The monomer–dimer gas on a two-dimensional net with coordination 3 and 5

The infinite net has sites A, B, C and D in each cell (r₁,r₂). The bonds are A–B, A–C, A–C(0,−1), B–D, B–D(0,−1), C–C(0,1), C–D(−1,0) and their translates, where a bare letter means cell 0. Dimers cover bonds, no two sharing a site, with activity z = 2. Bound the pressure p = lim (ln Z)/N per site.

Bounds are rounded outwards (lower ones down, upper ones up). Gaps and percentages come from the printed numbers.

By Heilmann–Lieb the matching polynomial's roots are real, with squares x ≤ 4(5 − 1) = 16. So p is the mean of g(x) = ½ ln(1 + 2x), whose derivatives alternate in sign. By Godsil, ⟨xᵏ⟩ counts closed walks of length 2k on the tree of self-avoiding paths.

From A, the paths of 1, 2, … steps number 3, 10, 26, 64, 148, and the closed walks of 2, 4, … steps 3, 3² + 2 + 2×4 = 19, 3³ + 2×3×10 + 2² + 2×4² + 26 = 149, then 1289 and 11765.
From B, the paths of 1, 2, … steps number 3, 6, 20, 54, 134, and the closed walks of 2, 4, … steps 3, 3² + 3×2 = 15, 3³ + 2×3×6 + 3×2² + 20 = 95, then 701 and 5739.
From C, the paths of 1, 2, … steps number 5, 14, 32, 72, 172, and the closed walks of 2, 4, … steps 5, 5² + 3×2 + 2×4 = 39, 5³ + 2×5×14 + 3×2² + 2×4² + 32 = 341, then 3139 and 29761.
From D, the paths of 1, 2, … steps number 3, 8, 20, 56, 136, and the closed walks of 2, 4, … steps 3, 3² + 2×2 + 4 = 17, 3³ + 2×3×8 + 2×2² + 4² + 20 = 119, then 945 and 8139.
With one ring of 3 bonds per cell, the mean first departs from that on the tree of all non-reversing paths at k = 3: 355/2 − 6×1/4 = 176.

For k = 0, 1, …, the moments mₖ = ⟨xᵏ⟩ begin 1, 7/2, 45/2, 176, 3037/2, 13851, 130722, 2522961/2. The means of (16 − x)xᵏ begin 25/2, 67/2, 184, 2595/2, 10445, 90894.

A Gauss, Radau or Lobatto rule replaces the spectrum by a few weighted nodes with the same moments up to order K, fixing none, one or both ends of x's range as nodes. The others are the roots of a polynomial that is orthogonal under the weight which vanishes at those ends. The rule integrates a Hermite interpolant of g, whose remainder has one sign, so rules with a node at 0 give lower bounds and the others upper bounds.
K = 1: Lobatto gives (25/32) g(0) + (7/32) g(16), so p ≥ 0.382.
   Gauss gives g(7/2), so p ≤ 1.040.
K = 2: Radau gives (41/90) g(0) + (49/90) g(45/7), so p ≥ 0.715.
   Radau gives (625/666) g(67/25) + (41/666) g(16) ≈ 0.868 + 0.108, so p ≤ 0.976.
K = 3: Lobatto gives 0.40005 g(0) + 0.58046 g(368/67) + 0.019487 g(16) ≈ 0 + 0.7208 + 0.0341, so p ≥ 0.754.
   Gauss, from the roots of 41x² − 389x + 439, gives 0.681078 g(1.30918) + 0.31892 g(8.1786) ≈ 0.43794 + 0.45510, so p ≤ 0.894.
K = 4: Radau, from the roots of 439x² − 5419x + 12761, gives 0.2878 g(0) + 0.5052 g(3.168) + 0.2070 g(9.176) ≈ 0 + 0.503 + 0.307, so p ≥ 0.810.
   Radau, from the roots of 4711x² − 40219x + 38441, gives 0.629404 g(1.09667) + 0.364486 g(7.44059) + 0.00611029 g(16) ≈ 0.365 + 0.504 + 0.011, so p ≤ 0.880.
K = 5: Lobatto, from the roots of 38441x² − 444670x + 953495, gives 0.2684 g(0) + 0.49215 g(2.843) + 0.23775 g(8.725) + 0.0016607 g(16) ≈ 0 + 0.4675 + 0.3465 + 0.0029, so p ≥ 0.816.
   Gauss, from the roots of 7344x³ − 108917x² + 386753x − 195547, gives 0.4681 g(0.6042) + 0.37680 g(4.5574) + 0.15513 g(9.6691) ≈ 0.1854 + 0.4360 + 0.2337, so p ≤ 0.856.
K = 6: Radau, from the roots of 195547x³ − 3411935x² + 16615958x − 20084747, gives 0.2132 g(0) + 0.39078 g(1.8146) + 0.2699 g(5.696) + 0.1261 g(9.938) ≈ 0 + 0.2994 + 0.3397 + 0.1916, so p ≥ 0.830.
   Radau, from the roots of 8190773x³ − 115982753x² + 384455082x − 173275733, gives 0.4418 g(0.5333) + 0.3833 g(4.215) + 0.17445 g(9.4120) + 0.0004353 g(16) ≈ 0.160 + 0.430 + 0.261 + 0.001, so p ≤ 0.852.

Gaps are relative to the last row's midpoint, p ≈ 0.840, and some odd K are skipped.
K | p ≥ | p ≤ | gap/p
6 | 0.830 | 0.852 | 2.6%
7 | 0.832 | 0.845 | 1.5%
8 | 0.8367 | 0.8438 | 0.85%
10 | 0.8386 | 0.8411 | 0.30%
12 | 0.83929 | 0.84018 | 0.11%
14 | 0.83953 | 0.83986 | 0.039%
15 | 0.83955 | 0.83976 | 0.025%
These rules and 15 exact moments took 0.6 s. The Mayer series begins 7/2 − 45/2 + 704/3 − 3037 ≈ −2821, with growing terms. Over a range of z, K = 8 gives:
z | p ≥ | p ≤
1/2 | 0.42107 | 0.42125
1 | 0.6115 | 0.6131
2 | 0.8367 | 0.8438
4 | 1.087 | 1.110
8 | 1.354 | 1.404
20 | 1.721 | 1.824

The covered share of the sites is ρ = ⟨zx/(1 + zx)⟩. Its derivatives in x alternate too, and the rules without the top node are Padé approximants. These are the first few.
ρ ≤ 7z/(2 + 7z) = 0.8750
ρ ≥ 49z/(14 + 90z) ≥ 0.5051
ρ ≤ (287z + 878z²)/(82 + 778z + 878z²) ≤ 0.7934
ρ ≥ (3073z + 18178z²)/(878 + 10838z + 25522z²) ≥ 0.6326
ρ ≤ (51408z + 431939z² + 391094z³)/(14688 + 217834z + 773506z² + 391094z³) ≤ 0.7432
K = 15 gives 0.7020 ≤ ρ ≤ 0.7035. The Bethe approximation, which ignores rings, gives p ≈ 0.8414, and that lies 0.20% of p above the upper bound.